Casimir bounds for Mn₁₅ as a pair of 7-rings joined through a linking site

Sites 1, 2, 3, 6, 7, 8, 10, 11, 12, 13 are Mn²⁺ (s = 5/2); sites 4, 5, 9, 14, 15 are Mn³⁺ (s = 2). H = Σ J Sᵢ·Sⱼ over 16 bonds (model values, cm⁻¹):
J = 10 on 1–15, 8–15
J = 4 on 1–2, 1–7, 2–3, 4–5, 6–7, 10–11, 11–12, 12–13
J = 2 on 3–4, 5–6, 8–9, 8–14, 9–10, 13–14
Bound E₀, the lowest of its 1.9×10¹¹ energies, by splitting H into solvable pieces.

Bounds, including those in the coupled state's steps, are rounded outwards (lower ones down, upper ones up). Gaps, the slack and its shares come from the printed numbers.

If H is a sum of pieces, E₀ is at least the sum of their lowest eigenvalues. S(A) sums the spins on the sites A, so S(A)² = Σ s(s+1) + 2Σ Sᵢ·Sⱼ. Two such spins of sizes a and b, coupled to c (written a ⊗ b → c), have S(A)·S(B) = [c(c+1) − a(a+1) − b(b+1)]/2. Images are under the 4 symmetries generated by (2 7)(3 6)(4 5) and (9 14)(10 13)(11 12).

Minimizing each bond, E₀ ≥ −7×4×(5/2)×(5/2 + 1) − 2×10×2×(5/2 + 1) − 6×2×2×(5/2 + 1) − 4×2×(2 + 1) = −493. That would need S₁·S(2,7,15) = −2×8.75 − 7 = −24.5, below its minimum −20.

A star is a site with some of its neighbours. A linear program shares the couplings among stars:
  4 S₂·S(1,3) ≥ −4×(5/2)×(5 + 1) = −60; likewise S₇·S(1,6)
  2 S₄·S(3,5) ≥ −2×2×(9/2 + 1) = −22; likewise S₅·S(4,6)
  2 S₈·S(9,14) ≥ −2×(5/2)×(4 + 1) = −25
  2 S₁₀·S(9,11) ≥ −2×(5/2)×(9/2 + 1) = −27.5; likewise S₁₃·S(12,14)
  2 S₁₁·S(10,12) ≥ −2×(5/2)×(5 + 1) = −30; likewise S₁₂·S(11,13)
  10 S₁₅·S(1,8) ≥ −10×2×(5 + 1) = −120
Pairs in several pieces get their full J: 2×2 = 4 on 4–5, 10–11, 11–12 (and pairs equivalent by symmetry). So E₀ ≥ −2×60 − 2×22 − 25 − 2×27.5 − 2×30 − 120 = −424.

Any state's mean energy bounds E₀ from above. A collinear state with 2, 4, 7, 9, 11, 13, 15 down frustrates 5–6, 8–14 and gives −2×50 − 7×25 − 16 − 4×10 + 2×10 = −311. In a coupled state Sᵢ acts as gᵢS(A) (projection theorem), with g = 1 at first. Joining A to B adds the energy K times the product S(A)·S(B), where K = Σ J gᵢgⱼ over the bonds between them:
  Align S(1,8) to 5: g = 1/2.
  Align S(12,14) to 9/2: g = 4/9 for s = 2 and 5/9 for s = 5/2.
  S(1,8) with S₁₅, 5 ⊗ 2 → 3: product (12 − 30 − 6)/2 = −12, K = 2×10×(1/2) = 10, energy −120; g scales by (30 − 12)/12 = 3/2 and −1/2.
  S(12,14) with S₁₃, 9/2 ⊗ 5/2 → 2: product (6 − 24.75 − 8.75)/2 = −13.75, K = 4×(5/9) + 2×(4/9) = 28/9, energy −385/9; g scales by (24.75 − 13.75)/6 = 11/6 and −5/6.
  S₄ with S₅, 2 ⊗ 2 → 1: product (2 − 6 − 6)/2 = −5, K = 4, energy −20; g scales by 1/2 and 1/2.
  S(1,8,15) with S₆, 3 ⊗ 5/2 → 11/2: product (35.75 − 12 − 8.75)/2 = 7.5, K = 0, energy 0; g scales by (12 + 7.5)/35.75 = 6/11 and 5/11.
  S(1,6,8,15) with S₇, 11/2 ⊗ 5/2 → 3: product (12 − 35.75 − 8.75)/2 = −16.25, K = 4×(9/22) + 4×(5/11) = 38/11, energy −1235/22; g scales by (35.75 − 16.25)/12 = 13/8 and −5/8.
  S(1,6,7,8,15) with S₃, 3 ⊗ 5/2 → 11/2: product (35.75 − 12 − 8.75)/2 = 7.5, K = 0, energy 0; g scales by (12 + 7.5)/35.75 = 6/11 and 5/11.
  S(1,3,6,7,8,15) with S₂, 11/2 ⊗ 5/2 → 3: product (12 − 35.75 − 8.75)/2 = −16.25, K = 4×(351/968) + 4×(5/11) = 791/242, energy < −53.114; g scales by (35.75 − 16.25)/12 = 13/8 and −5/8.
  S(1,2,3,6,7,8,15) with S(4,5), 3 ⊗ 1 → 2: product (6 − 12 − 2)/2 = −4, K = 2×(1/2)×(65/88) + 2×(1/2)×(2535/3872) = 5395/3872, energy −5395/968; g scales by (12 − 4)/6 = 4/3 and −1/3.
  S₁₀ with S(12,13,14), 5/2 ⊗ 2 → 9/2: product (24.75 − 8.75 − 6)/2 = 5, K = 0, energy 0; g scales by (8.75 + 5)/24.75 = 5/9 and 4/9.
  S(10,12,13,14) with S₁₁, 9/2 ⊗ 5/2 → 2: product (6 − 24.75 − 8.75)/2 = −13.75, K = 4×(5/9) + 4×(110/243) = 980/243, energy < −55.452; g scales by (24.75 − 13.75)/6 = 11/6 and −5/6.
  S(1…8,15) with S(10…14), 2 ⊗ 2 → 3: product (12 − 6 − 6)/2 = 0, K = 2×(484/729)×(1521/1936) = 169/162, energy 0; g scales by 1/2 and 1/2.
  S(1…8,10…15) with S₉, 3 ⊗ 2 → 1: product (2 − 12 − 6)/2 = −8, K = 2×(1521/3872) + 2×(55/108) > 1.8041, energy < −14.432.
So E₀ ≤ −120 − 385/9 − 20 − 1235/22 − 53.114 − 5395/968 − 55.452 − 14.432 < −367.48, with S = 1.

method | certified E₀ | relative gap to −389.27
16 bonds | ≥ −493.00 | 27%
+ 21 stars | ≥ −424.00 | 8.9%
+ mixtures of S(A)², S(B)², S(A)·S(B) on pairs, ≤ 6 connected sites, stars or bicliques (0.5 s) | ≥ −420.68 | 8.1%
SDP, ⟨O†O⟩ ≥ 0 for O linear in the spins (48 moments, <0.1 s) | ≥ −471.23 | 21%
SDP, O quadratic (1869 moments, 4 s) | ≥ −391.56 | 0.59%
collinear | ≤ −311.00 | 20%
coupled | ≤ −367.48 | 5.6%
matrix-product state (80 multiplets kept, S = 0, 3 s) | ≤ −389.27 | 0

Uncertified ⟨Sᵢ·Sⱼ⟩, averaged over images, in the matrix-product state (coupled state in brackets): −6.32 (−6.27) on 1–2, −5.75 (−6.00) on 1–15, −7.63 (−7.39) on 2–3, −3.52 (−1.39) on 3–4, −5.27 (−5.00) on 4–5, −4.43 (−1.57) on 8–9, −6.02 (−6.00) on 8–15, −5.08 (−5.09) on 9–10, −7.38 (−7.64) on 10–11, −6.93 (−6.22) on 11–12. The last split's slack, −389.27 + 424 = 34.73, divides among its pieces by how far their means in that state (from unrounded correlations) exceed their minima:
piece | mean | minimum | share with images
2 S₄·S(3,5) | −17.6 | −22 | 25%
4 S₂·S(1,3) | −55.8 | −60 | 24%
2 S₈·S(9,14) | −17.7 | −25 | 21%
2 S₁₀·S(9,11) | −24.9 | −27.5 | 15%
2 S₁₁·S(10,12) | −28.6 | −30 | 8%
10 S₁₅·S(1,8) | −117.7 | −120 | 7%